Bounds on the spin states of a linear bridge between two e_g² ions

The cluster has five orbitals and six electrons, with model parameters in eV:
- ion A: orbitals z² and x²−y² at ε = −4.4, with x²−y² raised by 1; U = 4, J = 0.8
- ligand L: orbital z at ε = −3; U = 3
- ion B: orbitals z² and x²−y² at ε = −4.4; U = 4, J = 0.8
Each atom has Σ εᵢnᵢ + U Σ nᵢ↑nᵢ↓, plus Kanamori's (U − 5J/2)nᵢnⱼ − 2J Sᵢ·Sⱼ + J(c†ᵢ↑c†ᵢ↓cⱼ↓cⱼ↑ + h.c.) for each pair of its orbitals. The hopping −t Σσ (c†ᵢσ cⱼσ + h.c.) has t = 0.6 for A(z²)–L(z) and B(z²)–L(z).

E(S) is this finite model's lowest energy with total spin S, measured from −16.4 eV, the rounded minimum without hopping. Which spin is lowest, and how much of the Hilbert space does a proof need?

Bounds are rounded outwards (lower ones down, upper ones up, after a tiny safety margin that can shift even round values). Unless stated otherwise, differences and percentages come from the printed numbers, and those marked ≤ are rounded up.

Write n(s) for an atom with n electrons and spin s. The atomic multiplets used below are
- A: 1(1/2) at −3.4; 2(1) at −6.2; 2(0) at −4.6; 3(1/2) at −4.2
- L: 0(0) at 0; 1(1/2) at −3; 2(0) at −3
- B: 1(1/2) at −4.4; 2(1) at −7.2; 2(0) at −5.6; 3(1/2) at −5.2

Sort the states of spin S into classes by the multiplet on each atom. If a state's parts have lengths xₖ, then ⟨H⟩ ≥ Σ fₖxₖ² − 2Σ τₖₗxₖxₗ, where fₖ is class k's atomic energy and τₖₗ, for l < k, is the norm of the hopping between two classes. So this comparison matrix's lowest eigenvalue bounds E(S) from below. H also conserves the parity of the electron count in each of {A(z²), L(z), B(z²)}, A(x²−y²) and B(x²−y²), so each parity sector can have its own matrix, and E(S) is at least the least of their bounds. Numerically a lowest state lies in (even, odd, odd) for S = 0, 1 and 2. There the matrix has nine classes for S = 0, 10 classes for S = 1 and three classes for S = 2.

class | A L B | f | τ to earlier rows, S = 0 | τ to earlier rows, S = 1 | τ to earlier rows, S = 2 | x² at the bound, S = 0 | true weight
1 | 2(1) 2(0) 2(1) | 0 | – | – | – | 0.853 | 0.853
2 | 2(0) 2(0) 2(1) | 1.6 | no such state | – | no such state | – | –
3 | 2(1) 2(0) 2(0) | 1.6 | no such state | – | no such state | – | –
4 | 2(1) 1(1/2) 3(1/2) | 2 | 0.600 to 1 | 0.600 to 1, 0.600 to 3 | 0.600 to 1 | 0.070 | 0.070
5 | 3(1/2) 1(1/2) 2(1) | 2 | 0.600 to 1 | 0.600 to 1, 0.600 to 2 | 0.600 to 1 | 0.070 | 0.070
6 | 2(0) 2(0) 2(0) | 3.2 | – | no such state | no such state | 0.00001 | 0.00001
7 | 2(0) 1(1/2) 3(1/2) | 3.6 | 0.600 to 6 | 0.600 to 2 | no such state | 0.0001 | 0.0001
8 | 3(1/2) 1(1/2) 2(0) | 3.6 | 0.600 to 6 | 0.600 to 3 | no such state | 0.0001 | 0.0001
9 | 1(1/2) 2(0) 3(1/2) | 4.8 | 0.735 to 4, 0.424 to 7 | 0.735 to 4, 0.424 to 7 | no such state | 0.002 | 0.002
10 | 3(1/2) 2(0) 1(1/2) | 4.8 | 0.735 to 5, 0.424 to 8 | 0.735 to 5, 0.424 to 8 | no such state | 0.002 | 0.002
11 | 3(1/2) 0(0) 3(1/2) | 7 | 0.735 to 4, 0.735 to 5, 0.424 to 7, 0.424 to 8 | 0.735 to 4, 0.735 to 5, 0.424 to 7, 0.424 to 8 | no such state | 0.003 | 0.003

With their entries unrounded, the matrices' lowest eigenvalues are at least −0.3450, −0.3762 and −0.3115. Next, keep all states below a cut in f. Alone they give an upper bound. Keeping their coupling to the rest, whose own block is replaced by floors from its comparison matrix, gives a lower bound. For S = 0 the cuts keep 1, 6, 32 and 43 of 50 states. The last row is a verified diagonalization, and the others took 0.2 s in all.

method | E(0) | E(1) | E(2)
classes by charge alone | ≥ −0.644 | ≥ −0.646 | ≥ −0.312
classes by multiplet | ≥ −0.346 | ≥ −0.393 | ≥ −0.312
classes by multiplet and parity | ≥ −0.345 | ≥ −0.377 | ≥ −0.312
cut at 1 eV | [−0.345, 0.001] | [−0.377, 0.001] | [−0.312, 0.001]
cut at 3 eV | [−0.345, −0.311] | [−0.335, −0.311] | [−0.312, −0.311]
cut at 6 eV | [−0.345, −0.324] | [−0.335, −0.320] | [−0.312, −0.311]
cut at 10 eV | [−0.345, −0.344] | [−0.335, −0.334] | [−0.312, −0.311]
all states | [−0.3450, −0.3449] | [−0.3343, −0.3342] | [−0.3115, −0.3114]

For S = 0 the multiplet bound in the sector shown is tight to 10⁻⁶ eV before rounding. The ground state is a singlet, and the triplet is 10.6 to 10.8 meV higher. Given its upper bound, the rows down to the cut at 3 eV already exclude the other spins shown. Comparing the bounds by multiplet and parity with each other would wrongly favour S = 1. Successive intervals from S = 0 are in the ratio 1 : 2.13, where a Heisenberg coupling gives 1 : 2 and pure double exchange gives equal ones.

With every hopping scaled, the bound by multiplet and parity and a numerical eigenvector give these brackets.

factor | E(0) | E(1) | E(2) | width/|E(0)|
0.25 | [−0.02244, −0.02243] | [−0.02260, −0.02237] | [−0.02226, −0.02225] | ≤0.05%
0.5 | [−0.08899, −0.08898] | [−0.0914, −0.0880] | [−0.08628, −0.08627] | ≤0.02%
1.5 | [−0.74191, −0.74190] | [−0.854, −0.706] | [−0.61865, −0.61864] | ≤0.01%
2 | [−1.25027, −1.25026] | [−1.480, −1.184] | [−0.96978, −0.96977] | ≤0.01%